The spin of five strongly repelling electrons on a seven-dot piece of the square lattice

The dots, with one orbital each, lie on a square grid:

 1   2
 3   4   5
     6   7

The eight nearest-neighbour bonds are 1–2, 3–4–5, 6–7, 1–3, 2–4, 4–6 and 5–7. The Hamiltonian is H = −t Σ hᵢⱼ + U Σ nᵢ↑nᵢ↓, where hᵢⱼ = Σσ (c†ᵢσ cⱼσ + h.c.) hops along a bond. Here t = 1, so energies are in units of t.

This finite Hubbard model holds five electrons, and E(S) is its lowest energy with total spin S. Which spin does the ground state have at large U, and from which U on can that be proved?

Each U that suffices for the proof is rounded up, and any U up to which a trial state wins is rounded down. Ratios come from the printed numbers.

The one-electron levels are ±2.4495, ±1.4142 and 0 (three times). The fully polarized state fills the lowest five, for an energy of −3.8637 at any U. Let T be the hopping, P project on states with no doubly occupied dot, and Q = 1 − P. At U = ∞ only PTP is left.

S | multiplets in P | in Q | lowest of T | lowest of PTP
1/2 | 105 | 385 | −7.7274 | −3.7155
3/2 | 84 | 140 | −6.3132 | −3.7958
5/2 | 21 | 0 | −3.8637 | −3.8637

The sextet wins at U = ∞, and since that state feels no repulsion, its energy E* ≈ −3.8637 is an upper bound at every U. For another spin, let γ be the height of PTP above E*, and κ the depth of T below E*, so that Q(H − E*)Q ≥ U − κ. With B = QTP, the Schur complement shows that this spin lies above E* once U > κ + ‖B(PTP − E*)⁻¹B†‖, and more crudely once U > κ + ‖B‖²/γ. For S = 3/2 the crude value is about 2.4495 + 12.36/0.0679. Keeping all of QHQ gives the exact U at which the spin passes E*. Each value is rounded up and verified (0.1 s in all), and covers every larger U.

S | κ | γ | ‖B‖² | U that suffices: crude | with the resolvent | with all of QHQ
1/2 | 3.8637 | 0.1482 | 17.93 | 125 | 51.9 | 46.5
3/2 | 2.4495 | 0.0679 | 12.36 | 185 | 82.4 | 78.3

So the ground state is a sextet for every U ≥ 78.3. The crude test asks for 2.4 times that, and the resolvent for 1.05 times. A trial state with S = 3/2 beats E* at U = 78.2 and below. Uncertified values of E(S) − E*, for the spins that depend on U, are:

U | S = 1/2 | S = 3/2
2 | −2.529 | −1.558
5 | −1.445 | −0.848
10 | −0.709 | −0.439
20 | −0.254 | −0.194
50 | 0.014 | −0.038
100 | 0.106 | 0.015
200 | 0.133 | 0.041

Other electron numbers N < 7 go the same way. Near ties at U = ∞ are left undecided.

N | E* | other S | κ | γ | ‖B‖² | U with the resolvent | with all of QHQ
2 | −4.0576 (S = 0) | 1 | −0.1939 | 0.1939 | 0.00 | 0 | 0
3 | −4.8063 (S = 1/2) | 3/2 | −0.9426 | 0.9426 | 0.00 | 0 | 0
4 | −4.8753 (S = 0) | 1 | 1.4379 | 0.3155 | 12.36 | 17.7 | 13.4
4 | the same | 2 | −1.0116 | 1.0116 | 0.00 | 0 | 0
6 | −2.449 (S = 0, 1, 2 or 3, within 0.01) | – | – | – | – | – | –